Magnetization steps of spins 1 on a wheel of 16 with spokes to alternate sites

All 17 sites have spin s = 1. H = Σ J Sᵢ·Sⱼ over 24 bonds:
J = 1 on the path 1–2–…–16, 1–16, 1–17, 3–17, 5–17, 7–17, 9–17, 11–17, 13–17, 15–17
Bound the lowest energy E(S) of each total spin. With M the total Sᶻ, which M are provably the ground state's in H − hM?

Bounds on E(S) are rounded outwards (lower ones down, upper ones up), and the largest ε is rounded up. Gaps, steps and percentages come from the printed numbers.

The polarized state has E(17) = 24×1 = 24. A magnon Σ uᵢS⁻ᵢ lowers this by ε if εuᵢ = Σⱼ J sⱼ(uᵢ − uⱼ). Here Σⱼ J sⱼ is 3 on {1,3,5,7,9,11,13,15}, 2 on {2,4,6,8,10,12,14,16} and 8 on {17}, which leads to ε(ε − 1)²(ε − 2)(ε − 3)(ε − 4)²(ε² − 4ε + 2)²(ε² − 6ε + 7)²(ε² − 13ε + 34) = 0. The largest ε is the top root of ε² − 13ε + 34, just under 9.3723. With each spin split into 2s spins 1/2, magnons are bosons whose hard cores and SᶻSᶻ repulsion (J > 0) only raise the energy, so E(17 − k) ≥ 24 − 9.3723k, and ε is the saturation field.

For S = 15, split H − 8M into solvable pieces and their symmetry images, whose minima add up to a lower bound. S(A) sums the spins on the sites A, and a ⊗ b → c gives the sizes of two spins and of their sum. M′ is a piece's own M:
  S₁·S(2,16) − 3M′ is least at 1 ⊗ 2 → 2: −1 − 3×2 = −7 [8 images]
  0.1 S₁₇·S(1,3,5,9,11) − 0.5M′ is least at 1 ⊗ 5 → 4: 0.1×(−6) − 0.5×4 = −2.6 [16 images]
Bonds in several pieces get their full J: 10×0.1 = 1 on 1–17 (and bonds equivalent by symmetry). The pieces' fields total 3 + 10×0.5 = 8 on 1, 3, 5, 7, 9, 11, 13, 15; 2×3 = 6 on 2, 4, 6, 8, 10, 12, 14, 16; 16×0.5 = 8 on 17. The field missing on single spins costs at most 8×2×1 = 16. The sum is −8×7 − 16×2.6 − 16 = −113.6, so at M = S, E(S) ≥ −113.6 + 8S.

A moment bound minimizes ⟨H⟩ requiring only ⟨O†O⟩ ≥ 0 for spin polynomials O of a given degree (at degree 3, scalars and vectors on connected sites), and that S² acts as S(S+1) in the moments used. From degree 2 it also uses two facts about a sector's lowest state: ⟨[H, Sᵢ·Sⱼ×Sₖ]⟩ = 0, and ⟨[O, [H, O]]⟩ ≥ 0 for O = Σ c Sᵢ·Sⱼ. At S = 15 the sizes are 14 (<0.1 s), 662 (2 s) and 1908 (10 s) moments. Certified bounds on E(S), with the pieces retuned for each S:
S | multiplets | magnons ≥ | pieces ≥ | degree 1 ≥ | degree 2 ≥ | degree 3 ≥ | trial ≤
16 | 16 | 14.627 | 14.526 | −10.340 | 14.606 | 14.627 | 14.628
15 | 136 | 5.255 | 6.400 | −14.881 | 6.480 | 6.511 | 6.512
14 | 799 | −4.117 | 0.555 | −19.113 | 1.811 | 2.120 | 2.162
13 | 3604 | −13.490 | −4.400 | −23.044 | −2.482 | −2.056 | −1.944
12 | 13,192 | −22.862 | −9.200 | −26.680 | −6.449 | −5.962 | −5.802
11 | 40,528 | −32.234 | −13.522 | −30.026 | −10.105 | −9.588 | −9.401
10 | 106,828 | −41.607 | −17.445 | −33.084 | −13.457 | −12.932 | −12.730
9 | 245,242 | −50.979 | −21.000 | −35.858 | −16.509 | −15.994 | −15.783
8 | 495,312 | −60.351 | −24.556 | −38.350 | −19.263 | −18.773 | −18.559
7 | 885,768 | −69.723 | −27.000 | −40.561 | −21.720 | −21.266 | −21.056
6 | 1,406,886 | −79.096 | −29.286 | −42.493 | −23.879 | −23.471 | −23.269
5 | 1,983,696 | −88.468 | −31.500 | −44.147 | −25.737 | −25.382 | −25.192
4 | 2,469,624 | −97.840 | −32.000 | −45.524 | −27.291 | −26.992 | −26.820
3 | 2,677,704 | −107.213 | −32.000 | −46.625 | −28.533 | −28.290 | −28.142
2 | 2,448,816 | −116.585 | −32.000 | −47.451 | −29.457 | −29.263 | −29.150
1 | 1,730,787 | −125.957 | −32.000 | −48.001 | −30.029 | −29.878 | −29.833
0 | 625,992 | −135.330 | −32.000 | −45.593 | −29.144 | −28.858 | −28.630

Relative to the spectrum's width, about 24 + 29.833 = 53.833, the worst gaps to the trial energies are 198% for magnons (at S = 0), 12% for pieces (at S = 5), 46% for degree 1 (at S = 16), 1.4% for degree 2 (at S = 10) and 0.42% for degree 3 (at S = 0).

M = S is lowest wherever its trial energy − hS is below the lower bound − hS′ of every other spin S′. That proves these steps below saturation:
  M = 1 between h = 0 and −29.263 + 29.833 = 0.57
  M = 2 between h = −29.15 + 29.878 = 0.728 and −28.29 + 29.15 = 0.86
  M = 3 between h = −28.142 + 29.263 = 1.121 and −26.992 + 28.142 = 1.15
  M = 13 between h = −1.944 + 5.962 = 4.018 and 2.12 + 1.944 = 4.064
  M = 14 between h = 2.162 + 2.056 = 4.218 and 6.511 − 2.162 = 4.349
  M = 15 between h = 6.512 − 2.12 = 4.392 and 14.627 − 6.512 = 8.115
  M = 16 between h = 14.628 − 6.511 = 8.117 and 24 − 14.628 = 9.372
The widest of these, at 15/17 of the full M, spans 40% of the saturation field. With the upper and lower bounds swapped, the same test shows that S = 0 is never lowest at any h ≥ 0. The table leaves M = 4, 5, 6, 7, 8, 9, 10, 11 and 12 undecided. The graph is bipartite, so Lieb–Mattis gives S = 1 at h = 0 without any numerics.